A Delsarte–Yudin test of 3 mutually unbiased bases in dimension 13 as a ground state of −r on ℂP¹²

N = 39 pure states of a system with 13 levels act as classical particles. Unit vectors x and y have the distance r = √(1 − |⟨x,y⟩|²). The energy E sums −r over all 741 pairs, and E₀ is its minimum. The candidate is 3 of the 14 mutually unbiased bases that are known to exist here.

Bounds are rounded outwards (lower ones down, upper ones up). Unlike other decimals, differences from a bound (also as percentages) use its printed value.

A vector is orthogonal to the 12 others of its basis, and has squared overlap 1/13 with the 26 in other bases.

With t = |⟨x,y⟩|², a pair has f(t) = −(1 − t)^(1/2). The zonal polynomials of ℂP¹² are P₁ = (13t − 1)/12, P₂ = (105t² − 28t + 1)/78, P₃ = (680t³ − 360t² + 45t − 1)/364, … Decimals are calculated from unrounded values, and then rounded.
t | partners n | f | P₁ | P₂ | P₃
0 | 12 | −1 | −1/12 | 1/78 | −1/364
1/13 | 26 | −0.96076892 | 0 | −15/2197 | 352/199927
So E/N = ½ Σ n f = −18.489996. The candidate's structure factors S_k = 1 + Σ n P_k are S₁ = 0, S₂ = 165/169, S₃ = 15576/15379, so it's a 1-design. Any configuration's S_k are sums of squares, and for h = Σ c_k P_k,
2E/N = 39c₀ − h(1) + Σ n (f − h) + Σ_(k≥1) c_k S_k.
A bound needs h ≤ f and c₁, c₂, … ≥ 0.

Interpolating f at its own 0, 1/13, 1/13 gives Newton coefficients −1, 0.510004, 0.13536246, and h = −0.96008238 + 0.49448138 P₁ + 0.10055497 P₂. It proves E₀/N ≥ −18.53909, and misses the candidate by (c₂S₂)/2 ≈ 0.0491.

With S₁ = 0 the 38 partners have the mean t = 1/19, so Jensen's inequality suggests a tangent there. At t = 1/19, f = −0.97332853 and f′ = 0.51370117, so the tangent is h = −0.96084996 + 0.47418569 P₁. The slack f − h = (t − 1/19)² f⁽²⁾(ξ)/2 is nonnegative, like every derivative of f. Hence E₀/N ≥ (39c₀ − h(1))/2 ≈ (39 × (−0.96084996) − (−0.4866643))/2, and
−18.49325 ≤ E₀/N ≤ −18.48999.

These bounds differ by 0.00326, which is 1.3% of the 0.250 saved over random positions. Of the slack, 67.5% comes from t = 0 and 32.5% from t = 1/13. The candidate is not a ground state: numerical descent reaches a verified E/N ≤ −18.49323, which is below the candidate's E/N by 0.00323, or 99% of the gap. So −18.49325 ≤ E₀/N ≤ −18.49323.